The mixture A₄B₂C₂ in a one-dimensional trap, with contact forces

Four bosons A of mass 1, two bosons B of mass 3 and two bosons C of mass 4 move in ℝ, each with p²/2m + ½mx² (ħ = ω = 1). A pair at distance r has V = 0.25δ(r) for AA, V = 0.5δ(r) for AB, V = 0.5δ(r) for AC, V = −0.5δ(r) for BB, V = −0.25δ(r) for BC and V = 0.5δ(r) for CC. E is the ground-state energy.

Bounds, including those on the pairs' levels, are rounded outwards (lower ones down, upper ones up). The gap and percentages come from the printed numbers.

The total mass is 4 + 6 + 8 = 18. Post's identity makes H − 1/2 a sum of pair terms ½wp² + ½kr² + V, with k = mm′/18 and w = (m + m′)²/(18mm′). For gδ(r) the lowest level is η√(wk), where 2Γ(¾ − η/2)/Γ(¼ − η/2) = −γ and γ = g/(w³k)^¼.
pair | number | k | w | √(wk) | γ | η | level ≥
AA | 6 | 1/18 | 2/9 | 0.1111 | 1.591 | 1.0204 | 0.1133
AB | 8 | 1/6 | 8/27 | 0.2222 | 1.949 | 1.0768 | 0.2392
AC | 8 | 2/9 | 25/72 | 0.2778 | 1.610 | 1.0237 | 0.2843
BB | 1 | 1/2 | 2/9 | 0.3333 | −1.8371 | −1.6208 | −0.5403
BC | 4 | 2/3 | 49/216 | 0.38889 | −0.841698 | −0.16559 | −0.0644
CC | 1 | 8/9 | 2/9 | 0.444444 | 1.59099 | 1.020384 | 0.4535
So E ≥ 0.5 + 6 × 0.1133 + 8 × 0.2392 + 8 × 0.2843 − 0.5403 − 4 × 0.0644 + 0.4535 = 5.0234.

The internal kinetic energy of A₄, B₂ and C₂ can be reshared, since any normalized mix of pᵢ − P/N, pⱼ − P′/N′ and two species' relative momentum is conjugate to r, with P and P′ their total momenta. A share s from N bosons of total mass M gives like pairs w = 4s/M, and n unlike pairs √w = Σ√(s(N − 1)²/Mn) + √((M + M′)²/18MM′n). A gives 0.206 (was 2/9) to AA, 0.374 (was 1/3) to AB and 0.42 (was 4/9) to AC; B gives 0.061 (was 2/9) to AB, 0.608 (was 1/3) to BB and 0.331 (was 4/9) to BC; C gives 0.12 (was 2/9) to AC, 0.58 (was 1/3) to BC and 0.3 (was 4/9) to CC (90 ms to optimize).
pair | w, rounded down | √(wk) | γ | η | level ≥
AA | 0.206 × 1 ≥ 0.20600 | 0.1070 | 1.684 | 1.0363 | 0.1108
AB | [√(0.374 × 9/32) + √(0.061 × 1/48) + √(25/864)]² ≥ 0.28098 | 0.2164 | 2.028 | 1.0877 | 0.2353
AC | [√(0.42 × 9/32) + √(0.12 × 1/64) + √(1/32)]² ≥ 0.31783 | 0.26576 | 1.7204 | 1.04225 | 0.2769
BB | 0.608 × 2/3 ≥ 0.40533 | 0.4502 | −1.1705 | −0.5546 | −0.2497
BC | [√(0.331 × 1/24) + √(0.58 × 1/32) + √(49/864)]² ≥ 0.24030 | 0.4002 | −0.8061 | −0.1284 | −0.0514
CC | 0.3 × 1/2 ≥ 0.15000 | 0.36515 | 2.13644 | 1.10183 | 0.4023
Now E ≥ 0.5 + 6 × 0.1108 + 8 × 0.2353 + 8 × 0.2769 − 0.2497 − 4 × 0.0514 + 0.4023 = 5.2094.

From above take exp(−½Σar²), with a = 0.035 for AA, 0.065 for AB, 0.11 for AC, 1.4 for BB, 1.1 for BC and 0.35 for CC. A pair has ⟨r²⟩ = (1/2)R and ⟨δ⟩ = 1/√(πR), where R is its resistance in a network of conductances a. Modes within A have stiffness 4 × 0.035 + 2 × 0.065 + 2 × 0.11 = 0.49, within B have stiffness 4 × 0.065 + 2 × 1.4 + 2 × 1.1 = 5.26 and within C have stiffness 4 × 0.11 + 2 × 1.1 + 2 × 0.35 = 3.34. Energies are rounded up.
pair | R | (1/4)a(1/m + 1/m′) | (1/4)kR | ⟨V⟩ | all such pairs
AA | 2/0.49 ≈ 4.082 | 0.0175 | 0.0567 | 0.0699 | 0.8646
AB | (3/4)/0.49 + (1/2)/5.26 + 1/1.25333 ≈ 2.4235 | 0.0217 | 0.1010 | 0.1813 | 2.4320
AC | (3/4)/0.49 + (1/2)/3.34 + 1/1.345 ≈ 2.424 | 0.0344 | 0.1347 | 0.1812 | 2.8024
BB | 2/5.26 ≈ 0.3802 | 0.2334 | 0.0476 | −0.4574 | −0.1764
BC | (1/2)/5.26 + (1/2)/3.34 + 1/4.727 ≈ 0.4563 | 0.1605 | 0.0761 | −0.2088 | 0.1112
CC | 2/3.34 ≈ 0.5988 | 0.0438 | 0.1331 | 0.3646 | 0.5415
With the centre of mass, E ≤ 7.0753.

So 5.2094 ≤ E ≤ 7.0753. The gap 1.8659 is 37% of the trial state's Σ|⟨V⟩| = 4.98, and resharing closed 9% of Post's. Gaussians of the unrounded widths overshoot the reshared levels by totals of 0.1705 for AA, 0.6079 for AB, 0.5743 for AC, 0.1064 for BB, 0.2014 for BC and 0.1580 for CC, leaving 0.0474 for the trial state's extra kinetic energy and rounding. Repulsion wins, as E is above the free 4.

Changing only AB gives:
V for AB | A's share to AB | Post | reshared | upper
−0.5δ(r) | 0.76 | −0.159 | 0.915 | 3.676
0.25δ(r) | 0.279 | 4.684 | 4.893 | 6.320
δ(r) | 0.49 | 5.327 | 5.525 | 8.455